Extended Bose–Hubbard model on the chain of linked triangles at filling 1/2

Each site of the infinite chain of linked triangles (each triangle has a base AA and a tip B, and a link joins each base to the next) holds any number of bosons, n = b†b. An A site (2/3 of all) has 1 tip bond, 1 base bond and 1 link bond, and a B site has 2 tip bonds.
H = −Σ_tip K_ij − Σ_base K_ij − ¼ Σ_link K_ij + Σ_tip n_i n_j + Σ_base n_i n_j + ¼ Σ_link n_i n_j + Σ u_i, with K_ij = b_i†b_j + h.c. and u = 3n(n − 1).
Bound e, the lowest energy per site at mean density ⟨n⟩ = 1/2.

Bounds and percentage ranges are rounded outwards (lower ends down, upper ends up). Gaps and other percentages come from the printed numbers.

Anderson's bound writes H as a sum of overlapping cluster Hamiltonians h, each at least its lowest level. Single bonds need no chemical potential here. Each h conserves N = Σ n, so small N can be diagonalized (levels at or near the minimum are rounded down, to certified floors). For the tail of large N, h is bounded by a sum of one-site floors, since ±K_ij ≤ n_i + n_j, and n_i n_j ≥ 0.
A tip bond, from A to B, has h = −K₁₂ + n₁n₂ + (4/9)u₁ + ½u₂. On |0, 2⟩, |1, 1⟩, |2, 0⟩ it is [3, −√2, 0; −√2, 1, −√2; 0, −√2, 8/3]. For N = 0…2 the lowest levels are 0, −1.0001, −0.286. For whole n the floor is (4/3)n² − (7/3)n ≥ 2n − 10/3 on A and 1.5n² − 2.5n ≥ 2n − 3 on B, so h ≥ 2N − 19/3, which is at least −0.3334 from N = 3 on.
A base bond has h = −K₁₂ + n₁n₂ + (4/9)(u₁ + u₂). On |1, 1⟩, |2, 0⟩ (symmetrized) it is [1, −2; −2, 8/3]. For N = 0…2 the lowest levels are 0, −1.0001, −0.333. For whole n the floor is (4/3)n² − (7/3)n ≥ 2n − 10/3 on each end, so h ≥ 2N − 20/3, which is at least −0.6667 from N = 3 on.
A link bond has 1/4 times the h of a base bond.
So e ≥ 2/3 × (−1.0001) + 1/3 × (−1.0001) + 1/3 × (−0.2501) ≥ −1.084.

For the star of bonds around an A site, let h be 0.59u − 0.09n at the centre, plus 0.19u − 0.09n − 0.41K + 0.67n n_centre for its tip neighbour, plus 0.18u + 0.04n − 0.5K + 0.5n n_centre for its base neighbour, plus 0.01u + 0.01n − 0.125K + 0.125n n_centre for its link neighbour. For N = 0…5 the lowest levels are 0, −0.713, −0.7346, −0.687, −0.581, −0.419, and none is below −0.202 from there to N = 12. For whole n the floor is 1.77n² − 2.895n ≥ 0.45n − 1.575 on the centre, 0.57n² − 1.07n ≥ 0.45n − 0.95 on one tip, 0.54n² − n ≥ 0.45n − 0.91 on one tip and 0.03n² − 0.145n ≥ 0.45n − 2.95 on one tip, so h ≥ 0.45N − 6.385, which is at least −0.535 from N = 13 on.
For the star of bonds around a B site, let h be 0.62u + 0.28n at the centre, plus the mean of 0.44u + 0.28n − 1.18K + 0.66n n_centre over its 2 tip neighbours. For N = 0…4 the lowest levels are 0, −0.6274, −0.621, −0.065, 1.199. For whole n the floor is 1.86n² − 2.76n ≥ 0.9n − 1.8 on the centre and 0.66n² − 1.11n ≥ 0.9n − 1.38 on each of 2 tips, so h ≥ 0.9N − 4.56, which is at least −0.06 from N = 5 on.
The stars add up to H with u replaced by u + 0.1n, so e ≥ −0.05 + 2/3 × (−0.7346) + 1/3 × (−0.6274) ≥ −0.749.

Trial states bound e from above. The best Gutzwiller product of one-site states that was found has probabilities P(0), P(1), … ≈ 0.526, 0.448, 0.026, <0.001, … with |⟨b⟩| = 0.64 on A, and 0.524, 0.453, 0.023, <0.001, … with |⟨b⟩| = 0.63 on B. From its unrounded amplitudes, on-site energy 0.1542, neighbours' interaction 0.2709 and hopping −0.8878 give e ≤ −0.462. Products of clusters of 2 sites, holding 1/2 of the tip bonds and 1/2 of the link bonds, give −0.513. Matrix-product states of bond dimension 2, 4, 8 and 12 give −0.664, −0.685, −0.686 and −0.686.

In the table, a cluster's bonds first have equal weights within a class, each with its share of its ends. Then each u, n, K_ij and n_i n_j gets its own weight. The chemical potential is optimized for every entry. Sectors up to the listed N (lower for a row's smaller clusters) are certified one by one, on symmetric states, which hold the lowest level by Perron–Frobenius. A double star is a bond and every bond that touches it. A star's rim is the bonds among its tips. 'With all neighbours' adds every adjacent site, and all bonds among them. A ball of radius 2 has the sites within two steps of one, and their bonds. An asterisk means that the tail's floor is reached, so a higher N could do better. Gaps from the reweighted bounds to −0.686 are relative to T = 0.972, the size of the hopping energy in the matrix-product state.
clusters | sites | N ≤ | states in the largest sector | e ≥ (equal) | e ≥ (reweighted) | gap | seconds
bonds | 2, 2, 2 | 24 | 25 | −1.084 | −1.084 | 41% | 0.3
triangles + link bonds | 3, 2 | 10 | 36 | −0.759 | −0.752* | 6.8% | 0.3
stars | 4, 3 | 12 | 455 | −0.758 | −0.748* | 6.4% | 2
stars with their rims | 4, 3 | 12 | 455 | −0.731 | −0.724* | 3.9% | 2
triangles with all neighbours | 5 | 15 | 1956 | −0.714 | −0.707 | 2.2% | 1
double stars | 4, 5, 6 | 18 | 16852 | −0.730 | −0.708 | 2.3% | 12
bonds with all neighbours | 4, 5, 6 | 13 | 4284 | −0.716 | −0.706* | 2.1% | 5
balls of radius 2 | 7, 5 | 15 | 54264 | −0.707 | −0.698 | 1.2% | 110

Once averaged over the lattice's symmetries, a state has the same ⟨n⟩, ⟨u⟩ and ⟨K⟩ throughout each class, and reweighting exploits that. The optimum of the equally weighted balls of radius 2 has these uncertified averages (leaving out a cluster whose bonds' best weights are nearly 0, where any missing share lies):
part | averages | its best share of the class's u or K
α: 1 A site of degree 3 | ⟨n⟩ = 0.50, ⟨u⟩ = 0.12 | 0.44
β: 1 B site of degree 2 | ⟨n⟩ = 0.51, ⟨u⟩ = 0.11 | 0.78
γ: 1 A site of degree 3 | ⟨n⟩ = 0.51, ⟨u⟩ = 0.14 | 0.28
δ: 1 A site of degree 3 | ⟨n⟩ = 0.48, ⟨u⟩ = 0.12 | 0.19
ε: 1 A site of degree 1 | ⟨n⟩ = 0.33, ⟨u⟩ = 0.02 | 0.01
ζ: 1 B site of degree 2 | ⟨n⟩ = 0.49, ⟨u⟩ = 0.10 | 0.21
η: 1 A site of degree 2 | ⟨n⟩ = 0.50, ⟨u⟩ = 0.12 | 0.07
1 tip bond α–β | ⟨K⟩ = 0.94 | 0.64
1 base bond α–γ | ⟨K⟩ = 0.94 | 0.65
1 link bond α–δ | ⟨K⟩ = 0.52 | 0.66
1 tip bond β–γ | ⟨K⟩ = 0.94 | 0.14
1 link bond γ–ε | ⟨K⟩ = 0.67 | 0.34
1 tip bond δ–ζ | ⟨K⟩ = 0.91 | 0.22
1 base bond δ–η | ⟨K⟩ = 0.92 | 0.35
1 tip bond ζ–η | ⟨K⟩ = 0.92 | <0.01
After reweighting, ⟨u⟩ = 0.13 on A sites, ⟨u⟩ = 0.11 on B sites, ⟨K⟩ = 0.93 on tip bonds, ⟨K⟩ = 0.92 on base bonds and ⟨K⟩ = 0.64 on link bonds. Leaving the weights of n, of u or of the bonds unoptimized gives −0.698, −0.701 or −0.704. With all weights free, also making equivalent sites agree on every P(n) up to n = 4 is inconclusive, as that search ended with a weaker bound. Thus −0.698 ≤ e ≤ −0.686, and the Gutzwiller bound is too high by 23% to 25% of T.

With the hopping scaled by s, using reweighted bonds with all neighbours:
s | e ≥ | Gutzwiller e ≤ | its largest |⟨b⟩|
1/4 | −0.011 | 0.117 | 0.51
1/2 | −0.228 (limited by the tail) | −0.051 | 0.59
3/4 | −0.462 (limited by the tail) | −0.248 | 0.62
5/4 | −0.955 (limited by the tail) | −0.690 | 0.66
3/2 | −1.210 (limited by the tail) | −0.927 | 0.67
2 | −1.726 | −1.419 | 0.69
As e is concave in s, the true hopping energy at s = 1 is at least (−1.726 + 0.686)/1 = −1.04 and at most (−0.686 + 0.228)/0.5 = −0.916.